Bosons at fillings 1, 3/2 and 20 of the lowest Landau level, above a metal gate and a contact force

Spinless bosons on the infinite plane are confined to the lowest Landau level, with ν particles per flux quantum. Lengths are in magnetic lengths. A metal plane at distance 2 gives each charge an opposite image. The pair potential is v(r) = 2 × (1/r − 1/√(r² + 16)), with transform v̂(k) = 2 × 2π(1 − exp(−4k))/k. A contact force adds the pseudopotential V₀ = 1. We bound ε, the least interaction energy per particle less the uniform mean field, in this projected model.

Bounds are rounded outwards: lower ones and their terms down, and upper ones (the trial states' energies) up. Gaps and percentages come from the printed numbers.

The guiding centres Rⱼ have a structure factor s = ⟨|Σⱼ exp(ik·Rⱼ)|²⟩/N ≥ 0, averaged over angles and without the mean density's peak. Write x = k² and [f] = ∫s f exp(−x/2) dx. A particle has on average aₘ = 2ν − 2(−1)ᵐ + [Lₘ] ≥ 0 partners of relative angular momentum m, with Laguerre's Lₘ(x). The statistics make aₘ = 0 for odd m. With U = 1 + v̂/(4π), ε = ε₀ + [U]/2, where ε₀ = −½∫U exp(−x/2) dx = −2.017, rounded down. Since s ≥ 0, any W ≤ U has [W] ≤ [U]. A certificate is a W whose moment the constraints bound from below. Interval arithmetic proves each inequality for all x > 0.

ν = 1.
W = −0.248L₁ + 0.034L₃ = −0.214 + 0.146x + 0.102x²/2 − 0.034x³/6 ≤ U

x | 0.5 | 1 | 2 | 4 | 7.4 | 10 | 15
U | 2.331 | 1.982 | 1.705 | 1.500 | 1.368 | 1.316 | 1.258
W | −0.129 | −0.023 | 0.237 | 0.823 | 1.363 | 0.679 | −5.674

So [W] = 0.428 + 0.428ν, and ε ≥ −2.017 + 0.428 = −1.589.

ν = 3/2. Use the same certificate.

So [W] = 0.428 + 0.428ν, and ε ≥ −2.017 + 0.535 = −1.482.

ν = 20. Use the same certificate.

So [W] = 0.428 + 0.428ν, and ε ≥ −2.017 + 4.494 = 2.477.

From above, a condensate with one vortex in each cell of area 2π has ε = νΣU(G²) exp(−G²/2), over nonzero reciprocal vectors. The triangular lattice's first shells, of six each, have G² = 4π/√3 times 1, 3 and 4, where U = 1.371, 1.214 and 1.186. The table sums all shells, unrounded.

State | ν = 1 | ν = 3/2 | ν = 20
triangular vortex lattice | 0.22 | 0.33 | 4.38
square vortex lattice | 0.26 | 0.38 | 5.03

Optimized lower bounds follow, first from the pair constraints up to a given m, and last with one group of them left out.

Constraints | ν = 1 | ν = 3/2 | ν = 20 | Time
s ≥ 0 alone | −2.02 | −2.02 | −2.02 | –
m ≤ 1 | −2.02 | −2.02 | −2.02 | 0.02 s
m ≤ 3 | −1.59 | −1.48 | 2.49 | 0.03 s
m ≤ 5 | −1.53 | −1.43 | 2.61 | 0.04 s
m ≤ 7 | −1.53 | −1.43 | 2.61 | 0.07 s
m ≤ 11 | −1.53 | −1.42 | 2.62 | 0.06 s
m ≤ 15 | −1.52 | −1.42 | 2.62 | 0.09 s
m ≤ 19 | −1.52 | −1.42 | 2.62 | 0.1 s
m ≤ 19 without the statistics' zeros | −2.02 | −2.02 | −2.02 | –
m ≤ 19 without aₘ ≥ 0 | −1.58 | −1.47 | 2.57 | –

With gaps relative to |ε₀|:
At ν = 1, −1.52 ≤ ε ≤ 0.22 (86%).
At ν = 3/2, −1.42 ≤ ε ≤ 0.33 (87%).
At ν = 20, 2.62 ≤ ε ≤ 4.38 (87%).

The first amplitudes at the relaxations' optima are uncertified, and 0 means under 0.0005.

m | 0 | 2 | 4 | 6
pseudopotential Vₘ | 2.32 | 0.279 | 0.144 | 0.0920
ν = 1: aₘ with pair constraints | 0.72 | 7.38 | 0 | 4.36
in the best trial state | 2.32 | 6.13 | 0 | 8.57
ν = 3/2: aₘ with pair constraints | 1.87 | 10.47 | 0 | 8.32
in the best trial state | 3.48 | 9.20 | 0 | 12.86
ν = 20: aₘ with pair constraints | 44.77 | 123.97 | 0 | 165.88
in the best trial state | 46.38 | 122.63 | 0 | 171.42